A lower bound worked in full for HSiO with O–Si–H at 90°, (3e, 3o)

The model geometry is Cs, with these bond lengths in Å: Si–O 1.54; Si–H 1.54. Angle: H–Si–O 119°. From there the angle O–Si–H is set to 90°. H is the Coulomb Hamiltonian of 3 electrons in the 3 natural orbitals of a ²A′ CASSCF/def2-SVP solution, with 10 inner orbitals (9 a′, 1 a″) kept full.

Orbitals (Cs labels; main atomic weights):
1 (a″): π(Si–O); O 2p 75%, Si 3p 24%
2 (a′): in-plane π*(Si–O); Si 3p 39%, O 2p 22%, Si 3s 21%
3 (a″): π*(Si–O); Si 3p 66%, O 2p 24%, non-valence 10%

With E_pq = Σ_σ a†_pσ a_qσ, and leaving out the constant energy of the nuclei and inner orbitals, H = Σ h_pq E_pq + ½ Σ (pq|rs)(E_pq E_rs − δ_qr E_ps). The integrals below, rounded to whole millihartrees (mEh), define this finite model, whose lower bounds say nothing about the continuum. Those not related to them by permutation symmetry are zero.
h₁₁ = −1346, h₂₂ = −1032, h₃₃ = −864, h₁₃ = 206
(11|11) = 571, (22|22) = 368, (33|33) = 462, (11|22) = 327, (11|33) = 488, (22|33) = 334
(12|12) = 10, (13|13) = 158, (23|23) = 18
(11|13) = −171, (12|23) = 2, (13|22) = −22, (13|33) = −114

Enclose its lowest doublet energy E by a trial state and a certificate short enough to check.

Energy bounds are rounded outwards (lower ones down, upper ones up), and floors on eigenvalues and the certificate's constant are rounded down. Gaps come from the printed energies.

The determinant Φ with occupations |210⟩ has E₀ = 2h₁₁ + h₂₂ + (11|11) + 2(11|22) − (12|12) = −2509. These orthogonal functions have its spin:
E₃₁²Φ/2, with coupling to Φ (13|13) = 158, lies −2h₁₁ + 2h₃₃ − (11|11) + (33|33) − 2(11|22) + 2(22|33) + (12|12) − (23|23) = 861 above it
On Φ and these, H − E₀ has the lower triangle [0; 158, 861]. The coefficients 1, −0.18 give E ≤ −2509 − 28.9836/1.0324 ≤ −2537.07. Full CI, which is numerically exact, gives E ≤ −2537.105, so the correlation energy E₀ − E is 28.105 mEh.

On 3 electrons, H is a sum over pairs of K = (h + h′)/2 + v, where h and h′ act on the pair's two electrons and v is their repulsion. A doublet has on average 1.5 singlet and 1.5 triplet pairs. Each costs at least K's lowest eigenvalue for its spin (the D condition). The normalized pair 11 has 2×(−1346)/2 + 571 = −775.0, and 12 has (−1346 − 1032)/2 + 327 ± 10. Here are K's blocks, as rounded lower triangles, each with a floor on its eigenvalues that was proved by exact elimination.
Singlet 11, 13, 22, 33: [−775.0; −96.2, −459.0; 10.0, 2.8, −664.0; 158.0, −15.6, 18.0, −402.0] ≥ −851.7
Singlet 12, 23: [−852.0; 83.0, −596.0] ≥ −876.6
Triplet 12, 23: [−872.0; −79.0, −632.0] ≥ −895.7
Triplet 13: −775.0
So E ≥ −1.5×876.6 − 1.5×895.7 ≥ −2658.5, a gap of 432% of the correlation energy.

Holes give the Q condition. The full shell has the Fock elements F₁₁ = −1346 + 571 + 2×327 − 10 + 2×488 − 158 = 687, F₂₂ = −1032 + 368 + 2×327 − 10 + 2×334 − 18 = 630, F₃₃ = −864 + 462 + 2×488 − 158 + 2×334 − 18 = 1066 and F₁₃ = −125, and the energy tr(h + F) = −859. Its 3 holes have −F for h and the same repulsion, and form 1.5 singlet and 1.5 triplet pairs.
Singlet 11, 13, 22, 33: [−116.0; −153.4, −230.5; 10.0, 2.8, −262.0; 158.0, −72.8, 18.0, −604.0] ≥ −653.2
Singlet 12, 23: [−321.5; 42.5, −496.0] ≥ −505.9
Triplet 12, 23: [−341.5; −38.5, −532.0] ≥ −539.5
Triplet 13: −546.5
So E ≥ −859 − 1.5×653.2 − 1.5×546.5 ≥ −2658.6, a gap of 432%.

Subtracting squares first does better. Let γ_pq = ⟨E_pq⟩ and Γ_pq,rs = Σ_στ ⟨a†_pσ a†_qτ a_sτ a_rσ⟩ = Γ_qp,sr = Γ_rs,pq in a real state, so that ⟨H⟩ = Σ h_pq γ_pq + ½ Σ (pr|qs) Γ_pq,rs. ‖B‖² is ⟨B†B⟩ summed over any spin components, P†_pq = a†_p↑a†_q↓ + a†_q↑a†_p↓ (one term if p = q), and σ_pq = a†_p σ a_q with Pauli's matrices.
s₁ = ‖P†₁₁ − 0.82P†₁₃ + 0.18P†₃₃‖² = 2.3772 − 1.6724γ₁₁ − 0.7048γ₃₃ + 1.9352γ₁₃ + 0.5Γ₁₁,₁₁ + 0.6724Γ₁₃,₁₃ + 0.6724Γ₁₃,₃₁ + 0.0162Γ₃₃,₃₃ − 1.64Γ₁₁,₁₃ + 0.18Γ₁₁,₃₃ − 0.2952Γ₁₃,₃₃
s₂ = ‖P†₂₂ + 0.08P†₁₁‖² = 1.0064 − 0.0064γ₁₁ − γ₂₂ + 0.0032Γ₁₁,₁₁ + 0.5Γ₂₂,₂₂ + 0.08Γ₁₁,₂₂
s₃ = ‖σ₁₃ − 0.18σ₃₁ − 0.01σ₂₂‖² = 0.0972γ₁₁ + 0.0003γ₂₂ + 3γ₃₃ − 2.0648Γ₁₃,₁₃ − 1.0324Γ₁₃,₃₁ − 0.0003Γ₂₂,₂₂ + 1.08Γ₁₁,₃₃ + 0.0328Γ₁₂,₂₃ + 0.0164Γ₁₂,₃₂

In ⟨H⟩ − 165.2s₁ − 85.2s₂ − 109.5s₃, these coefficients change:
constant: −2.3772×165.2 − 1.0064×85.2 ≥ −478.46
γ₁₁: −1346 + 1.6724×165.2 + 0.0064×85.2 − 0.0972×109.5 ≈ −1079.82
γ₂₂: −1032 + 85.2 − 0.0003×109.5 ≈ −946.83
γ₃₃: −864 + 0.7048×165.2 − 3×109.5 ≈ −1076.07
γ₁₃: 412 − 1.9352×165.2 ≈ 92.3
Γ₁₁,₁₁: 285.5 − 0.5×165.2 − 0.0032×85.2 ≈ 202.63
Γ₁₃,₁₃: 488 − 0.6724×165.2 + 2.0648×109.5 ≈ 603.02
Γ₁₃,₃₁: 158 − 0.6724×165.2 + 1.0324×109.5 ≈ 159.97
Γ₂₂,₂₂: 184 − 0.5×85.2 + 0.0003×109.5 ≈ 141.43
Γ₃₃,₃₃: 231 − 0.0162×165.2 ≈ 228.32
Γ₁₁,₁₃: −342 + 1.64×165.2 ≈ −71.07
Γ₁₁,₂₂: 10 − 0.08×85.2 ≈ 3.18
Γ₁₁,₃₃: 158 − 0.18×165.2 − 1.08×109.5 ≈ 10
Γ₁₂,₂₃: 4 − 0.0328×109.5 ≈ 0.41
Γ₁₂,₃₂: −44 − 0.0164×109.5 ≈ −45.8
Γ₁₃,₃₃: −228 + 0.2952×165.2 ≈ −179.23
Sharing each, unrounded, among its equal moments gives new integrals, and a new K.
Singlet 11, 13, 22, 33: [−674.56; −17.62, −314.96; 3.18, 2.83, −663.97; 10.00, −94.10, 18.00, −619.42] ≥ −676.36
Singlet 12, 23: [−676.33; 0.38, −659.45] ≥ −676.34
Triplet 12, 23: [−696.33; 0.03, −695.45] ≥ −696.34
Triplet 13: at least −634.90
So E ≥ −478.46 − 1.5×676.36 − 1.5×696.34 = −2537.51, a gap of 1.4%, and with the short trial state −2537.51 ≤ E ≤ −2537.07.

What each square buys, with the weights optimized afresh each time:
square | E ≥ with those up to it | E ≥ with all but it
s₁ | −2563.2 | −2633.4
s₂ | −2555.0 | −2563.2
s₃ | −2537.5 | −2555.0

A semidefinite program over all squares of aa, a†a† and a†a (DQG) certifies −2537.225 (a gap of 0.43%, in 0.03 s). Adding T1 and T2′, the sums of two squares of cubic operators whose three-electron terms cancel, gives −2537.106 (exact but for rounding).